Lower bounds from smaller clusters, for charges (−2, −1, +2, +1) of masses (10, 1.5, 1, 1) in a plane

Four point charges move in a continuous plane, with H = Σ pᵢ²/2mᵢ + Σᵢ<ⱼ qᵢqⱼ/rᵢⱼ and ħ = 1. Particles 1 to 4 have charges −2, −1, +2, +1 and masses 10, 1.5, 1, 1. E is the bottom of the spectrum, at zero total momentum. Labels such as 13 name groups of particles. Bound E by splitting H.

Bounds are rounded outwards (lower ones down, upper ones up). Gaps, and percentages of them, come from the printed numbers.

If H is split into pieces, E is at least the sum of their ground energies. An attraction −g/r with kinetic energy νk²/2, where the momentum k is conjugate to the separation, has the ground energy −2g²/ν. An isolated pair has ν = 1/mᵢ + 1/mⱼ:
attracting pairs | g | ν | energy alone
13 | 4 | 1.1 | −29.09
14 | 2 | 1.1 | −80/11
23 | 2 | 5/3 | −4.8
24 | 1 | 5/3 | −1.2

Drop the repulsions (12, 34) and divide each particle's kinetic energy equally among its attractions. Rounded down, the pairs get ν₁₃ = ν₁₄ = 0.55; ν₂₃ = ν₂₄ = 5/6, so E ≥ −2[16/0.55 + 4/0.55 + 4/(5/6) + 1/(5/6)] ≥ −84.73. Better, particle 1 gives all to 13; 2 gives all to 23; 3 gives all to 13; 4 gives 0.67 to 14 and 0.33 to 24. Then ν₁₃ = 1.1; ν₁₄ = 0.67; ν₂₃ = 2/3; ν₂₄ = 0.33, and E ≥ −2[16/1.1 + 4/0.67 + 4/(2/3) + 1/0.33] ≥ −59.10.

At zero total momentum p₁ can be eliminated, and any combination Σcₙpₙ with cⱼ − cᵢ = 1 (and c₁ = 0) is conjugate to the separation of i and j. A semidefinite program picks
k₁₃ = 0.24p₂ + p₃ + 0.1p₄, ν₁₃ = 1.041
k₁₄ = 0.15p₂ + 0.03p₃ + p₄, ν₁₄ = 0.909
k₂₃ = −0.77p₂ + 0.23p₃ − 0.11p₄, ν₂₃ = 0.939
k₂₄ = −0.47p₂ − 0.03p₃ + 0.53p₄, ν₂₄ = 0.574
To three decimals, Σνk² is 0.764p₂² + 1.092p₃² + 1.092p₄² + 0.191p₂·p₃ + 0.196p₂·p₄ + 0.197p₃·p₄, and twice the kinetic energy is 0.767p₂² + 1.1p₃² + 1.1p₄² + 0.2p₂·p₃ + 0.2p₂·p₄ + 0.2p₃·p₄. Unrounded, the latter minus the former is positive semidefinite. So E ≥ −2[16/1.041 + 4/0.909 + 4/0.939 + 1/0.574] ≥ −51.55.

A triple can also keep part of a repulsion. Each takes a positive part of the kinetic form, which fixes its three ν (rounded here, with their shares of the isolated values; the rest of each is spent in triples that lack that pair). Its energy is at least inf (hφ)/φ for its Hamiltonian h and any φ > 0 (Barta). Here log φ is a polynomial of 255 terms in compactified distances, and Bernstein expansions verify the infimum. With optimized shares:
134: potential −1.64/r₁₃ − 1.94/r₁₄ + 1.92/r₃₄, with ν₁₃ = 0.4410 (40%), ν₁₄ = 0.7772 (71%), ν₃₄ = 0.8955 (45%). Its pair 13 alone would have −12.20, and the triple is above −12.465.
234: potential −0.08/r₂₃ − 0.58/r₂₄ + 0.08/r₃₄, with ν₂₃ = 0.2348 (14%), ν₂₄ = 0.7312 (44%), ν₃₄ = 0.1400 (7.0%). Its pair 24 alone would have −0.920, and the triple is above −0.946.
123: potential −2.36/r₁₃ − 1.92/r₂₃ + 1.94/r₁₂, with ν₁₃ = 0.6589 (60%), ν₂₃ = 1.0517 (63%), ν₁₂ = 0.2606 (34%). Its pair 13 alone would have −16.91, and the triple is above −17.141.
124: potential −0.06/r₁₄ − 0.42/r₂₄ + 0.06/r₁₂, with ν₁₄ = 0.1553 (14%), ν₂₄ = 0.5277 (32%), ν₁₂ = 0.1134 (15%). Its pair 24 alone would have −0.669, and the triple is above −0.693.
So E ≥ −12.465 − 0.946 − 17.141 − 0.693 ≥ −31.25.

From above, 200 correlated Gaussians give E ≤ −30.36, in ball arithmetic. Relative to that energy:
pieces | E ≥ | gap | seconds
pairs, equal shares | −84.73 | 179% | –
pairs, tuned shares | −59.10 | 95% | –
pairs, mixed momenta | −51.55 | 70% | 0.03
triples | −31.25 | 2.9% | 150
Thus −31.25 ≤ E ≤ −30.36, from the row for triples. Triples close 96% of the gap that pairs leave.

The rest is uncertified. The triples' own trial energies add up to −31.00, so up to about 28% of their gap comes from bounding them, and the rest from the splitting. With the repulsions dropped, the best triples would give about −49.6. In the Gaussian state the repulsion is 2.90 (12) and 3.04 (34), or 28% of the pairs' gap of 21.19. Each triple's mean in that state exceeds its bound. The last column is the loss, relative to |E|, of the best splitting without that triple and its copies.
triple | mean | excess, over all copies | loss without it
134 | −12.085 | 0.380 | 21%
234 | −0.830 | 0.116 | under 0.5%
123 | −16.841 | 0.300 | 25%
124 | −0.614 | 0.079 | under 0.5%

The relaxations' optimal ⟨1/r⟩, beside the Gaussian state's:
pairs | coupling | pairs' optimum | triples' optimum | Gaussians
12 | +2 | dropped | 2.2 | 1.45
13 | −4 | 15.4 | 14 | 14.4
14 | −2 | 8.80 | 3.0 | 1.73
23 | −2 | 8.52 | 2.8 | 1.56
24 | −1 | 6.97 | 3.1 | 2.45
34 | +2 | dropped | 2.1 | 1.52